Thermal magnetization of the spin-½ Heisenberg antiferromagnet in a field on the honeycomb lattice with two types of bond at T = 8

The infinite honeycomb lattice has sites A and B in each cell (x,y). With a bare letter meaning cell 0, the bonds of type 1 are the translates of A–B and A–B(−1,0); those of type 2 are the translates of A–B(0,−1). Each site has Pauli matrices σ = (X, Y, Z), and H is the sum of σᵢ·σⱼ over bonds of type 1, (1/2) σᵢ·σⱼ over bonds of type 2 and −2 Zᵢ over sites. Bound ⟨Z₁⟩, where spin 1 is on A, in any equilibrium state at temperature T = 8 that has all of H's symmetries.

Bounds are rounded outwards (lower ones down, upper ones up), unless marked "about". Gaps come from the printed numbers.

In equilibrium no local operator a can lower the free energy, which gives the energy–entropy balance ⟨a†[H,a]⟩/T ≥ ⟨a†a⟩ ln(⟨a†a⟩/⟨aa†⟩). The right side is convex, and so at least its tangent (1 + t)⟨a†a⟩ − c⟨aa†⟩ whenever c ≥ eᵗ.

Number the nearby sites 2 = B, 3 = B(−1,0), 4 = B(0,−1), 5 = A(1,0), 6 = A(0,1). Then [H, X₁] = −2iZ₁Y₂ + 2iY₁Z₂ − 2iZ₁Y₃ + 2iY₁Z₃ − iZ₁Y₄ + iY₁Z₄ − 4iY₁ and [H, Z₁] = −2iY₁X₂ + 2iX₁Y₂ − 2iY₁X₃ + 2iX₁Y₃ − iY₁X₄ + iX₁Y₄, and so on. Symmetry, with complex conjugation, reduces the averages needed below to m₁ = ⟨Z₁⟩, m₂ = ⟨X₁X₂⟩, m₃ = ⟨Z₁Z₂⟩, m₄ = ⟨X₁X₄⟩, m₅ = ⟨Z₁Z₄⟩, m₆ = ⟨Z₁Z₂Z₃⟩, m₇ = ⟨Z₁Z₂Z₄⟩, m₈ = ⟨Z₂Z₃⟩, m₉ = ⟨Z₂Z₄⟩, m₁₀ = ⟨X₁X₂Z₄⟩, m₁₁ = ⟨X₂X₃⟩, m₁₂ = ⟨X₂X₄⟩ and m₁₃ = ⟨X₁Z₂X₄⟩. Each inequality is scaled to whole numbers.

For a lower bound:
a = X₂ + iY₂ has ⟨a†a⟩ = 2 − 2m₁, ⟨aa†⟩ = 2 + 2m₁ and ⟨a†[H,a]⟩ = −8 + 18m₁ − 8m₂ − 8m₃ − 2m₄ − 2m₅, and with t = 0, c = 1 gives −4 + 25m₁ − 4m₂ − 4m₃ − m₄ − m₅ ≥ 0.
a = X₂ + iY₂ + Z₁X₂ + iZ₁Y₂ has ⟨a†a⟩ = 4 − 4m₃, ⟨aa†⟩ = 4 + 8m₁ + 4m₃ and ⟨a†[H,a]⟩ = −8 + 12m₁ − 32m₂ − 8m₄ − 4m₅ − 8m₆ − 4m₇ + 8m₈ + 4m₉, and with t = 1/4, c = 9/7 gives −12 + 165m₁ − 56m₂ + 142m₃ − 14m₄ − 7m₅ − 14m₆ − 7m₇ + 14m₈ + 7m₉ ≥ 0.
a = X₂ + iY₂ − X₁Z₂ − iY₁Z₂ has ⟨a†a⟩ = 4 − 4m₁ − 4m₂, ⟨aa†⟩ = 4 + 4m₁ + 4m₂ and ⟨a†[H,a]⟩ = −8 + 28m₁ − 16m₂ − 16m₃ − 8m₄ − 4m₅ − 4m₁₀ + 8m₁₁ + 4m₁₂ + 4m₁₃, and with t = 1/2, c = 5/3 gives −2 + 97m₁ + 64m₂ − 12m₃ − 6m₄ − 3m₅ − 3m₁₀ + 6m₁₁ + 3m₁₂ + 3m₁₃ ≥ 0.
Added with weights 52, 2, 5, these make −242 + 2115m₁ + 16m₃ − 110m₄ − 81m₅ − 28m₆ − 14m₇ + 28m₈ + 14m₉ − 15m₁₀ + 30m₁₁ + 15m₁₂ + 15m₁₃ ≥ 0. As no m exceeds 1 in size, m₁ ≥ −124/2115, about −0.059.

For an upper bound:
a = X₂ − iY₂ has ⟨a†a⟩ = 2 + 2m₁, ⟨aa†⟩ = 2 − 2m₁ and ⟨a†[H,a]⟩ = 8 − 2m₁ − 8m₂ − 8m₃ − 2m₄ − 2m₅, and with t = 1, c = 11/4 gives 10 − 39m₁ − 4m₂ − 4m₃ − m₄ − m₅ ≥ 0.
The positive operator (1 + X₁X₃)(1 + Y₁Y₃) gives 1 + 2m₂ − m₃ ≥ 0.
The positive operator (1 − Z₃)(1 − Z₁) gives 1 − 2m₁ + m₃ ≥ 0.
Added with weights 1, 2, 6, these make 18 − 51m₁ − m₄ − m₅ ≥ 0. As no m exceeds 1 in size, m₁ ≤ 20/51, about 0.392.

Imposing this for every a on k connected sites, at 12 equally spaced t up to ±1.1, with stationarity and positive density matrices on k + 1 sites, is a semidefinite program. Gaps are relative to the last interval's midpoint, 0.177.
k | shapes of k sites | unknown averages | m₁ ≥ | m₁ ≤ | gap | time
1 | 1 | 5 | −0.142 | 0.362 | 285% | 0.09 s
2 | 2 | 16 | 0.123 | 0.229 | 60% | 0.3 s
3 | 2 | 108 | 0.143 | 0.211 | 38% | 4 s

At k = 3, the range is [−1.000, 1.000] without the balance inequalities, [0.139, 0.349] with only the negative t, [0.125, 0.212] with only the positive t, and [0.142, 0.214] with four t up to ±0.9. Leaving out stationarity changes neither end by as much as 0.001. At other temperatures, with the t spaced to suit, it is [0.055, 0.060] at T = 32, [0.097, 0.115] at T = 16, [0.142, 0.351] at T = 4 and [0.060, 0.481] at T = 2.